Completing the square for a Morse-like well

(a) A particle on the line has H = −d²/dx² + V with V = 2e^(−4x) − 6e^(−3x) (ħ²/2m = 1). E₀ is its lowest energy. Bound E₀ from below by factorizing H, and from above by a trial state.
(b) As in (a), with V = 2e^(−4x) − 10e^(−3x).

Bounds are rounded outwards (lower ones down, upper ones up). Gaps, and the percentages by which bounds miss, come from the rounded numbers as printed.

(a) Put y = e^(−x) > 0, so that y′ = −y and V = 2y⁴ − 6y³.

For real W(x), integrating ‖ψ′ + Wψ‖² by parts gives H = A†A + U, with A = d/dx + W and U = V + W′ − W². As A†A ≥ 0, E₀ ≥ inf U, and a number lies under U if the difference can be written with no negative term.

With W = ay², U = (2 − a²)y⁴ − 6y³ − 2ay², and inf U is largest near a = −0.197. For W = −y²/4,
  W′ = y²/2 and W² = y⁴/16
  U = 31y⁴/16 − 6y³ + y²/2
  U + 17 = 31y⁴/16 − 6y³ + y²/2 + 17 = y(y − 7/3)²(31y/16 + 73/24) + (199/48)(y − 2)² + 5y/216 + 5/12 ≥ 0
so E₀ ≥ −17.

With W = by² + a, U = (2 − b²)y⁴ − 6y³ − (2ab + 2b)y² − a², and inf U is largest near a = 3.13 and b = −0.816. For W = 19/6 − 5y²/6,
  W′ = 5y²/3 and W² = 25y⁴/36 − 95y²/18 + 361/36
  U = 47y⁴/36 − 6y³ + 125y²/18 − 361/36
  U + 361/36 = 47y⁴/36 − 6y³ + 125y²/18 = (47/36)y²(y − 108/47)² + 43y²/846 ≥ 0
so E₀ ≥ −361/36 > −10.03.

Upper bound. The mean energy of any trial state is at least E₀. Take ψ = φ = y^(15/2) e^(−4y), so that ψ′/φ = 4y − 15/2. Averaging over the normalized φ², ⟨yⁿ⁺¹⟩/⟨yⁿ⟩ = (n + 15)/8, so ⟨y⟩ = 15/8, ⟨y²⟩ = 15/4, ⟨y³⟩ = 255/32 and ⟨y⁴⟩ = 2295/128. Then
  kinetic = ⟨16y² − 60y + 225/4⟩ = 60 − 225/2 + 225/4 = 15/4
  potential = ⟨2y⁴ − 6y³⟩ = 2295/64 − 765/16 = −765/64
and E₀ ≤ 15/4 − 765/64 = −525/64 < −8.20.

So −10.03 ≤ E₀ ≤ −8.20, a gap of 22% of the binding energy. Numerically (uncertified) E₀ ≈ −8.412. On the same scale the lower bounds −17.00 and −10.03 miss it by 102% and 19%, and the upper by 2.5%. In the numerical state, and for the last W, ⟨A†A⟩ makes up 5% of E₀ + 361/36 and ⟨U + 361/36⟩ the other 95%.

(b) Put y = e^(−x) > 0, so that y′ = −y and V = 2y⁴ − 10y³.

With W = ay², U = (2 − a²)y⁴ − 10y³ − 2ay², and inf U is largest near a = −0.0710. For W = −y²/5,
  W′ = 2y²/5 and W² = y⁴/25
  U = 49y⁴/25 − 10y³ + 2y²/5
  U + 672/5 = 49y⁴/25 − 10y³ + 2y²/5 + 672/5 = (y − 19/5)²(49y²/25 + 612y/125 + 5817/625) + 114y/3125 + 63/15625 ≥ 0
so E₀ ≥ −672/5 = −134.4.

With W = by² + a, U = (2 − b²)y⁴ − 10y³ − (2ab + 2b)y² − a², and inf U is largest near a = 10.5 and b = −0.816. For W = 52/5 − 4y²/5,
  W′ = 8y²/5 and W² = 16y⁴/25 − 416y²/25 + 2704/25
  U = 34y⁴/25 − 10y³ + 456y²/25 − 2704/25
  U + 661/6 = 34y⁴/25 − 10y³ + 456y²/25 + 301/150 = (34/25)(y² − 125y/34 − 1/8)² + (84/425)(y − 2125/672)² + 81/8960 ≥ 0
so E₀ ≥ −661/6 > −110.2.

Upper bound. Take ψ = φ = y^(53/2) e^(−15y/2), so that ψ′/φ = 15y/2 − 53/2. Averaging over the normalized φ², ⟨yⁿ⁺¹⟩/⟨yⁿ⟩ = (n + 53)/15, so ⟨y⟩ = 53/15, ⟨y²⟩ = 318/25, ⟨y³⟩ = 1166/25 and ⟨y⁴⟩ = 65296/375. Then
  kinetic = ⟨225y²/4 − 795y/2 + 2809/4⟩ = 1431/2 − 2809/2 + 2809/4 = 53/4
  potential = ⟨2y⁴ − 10y³⟩ = 130592/375 − 2332/5 = −44308/375
and E₀ ≤ 53/4 − 44308/375 < −104.9.

So −110.2 ≤ E₀ ≤ −104.9, a gap of 20% of the zero-point energy (26.7). Numerically (uncertified) E₀ ≈ −105.15. On the same scale the lower bounds −134.4 and −110.2 miss it by 110% and 19%, and the upper by 0.94%. In the numerical state, and for the last W, ⟨A†A⟩ makes up 10% of E₀ + 661/6 and ⟨U + 661/6⟩ the other 90%.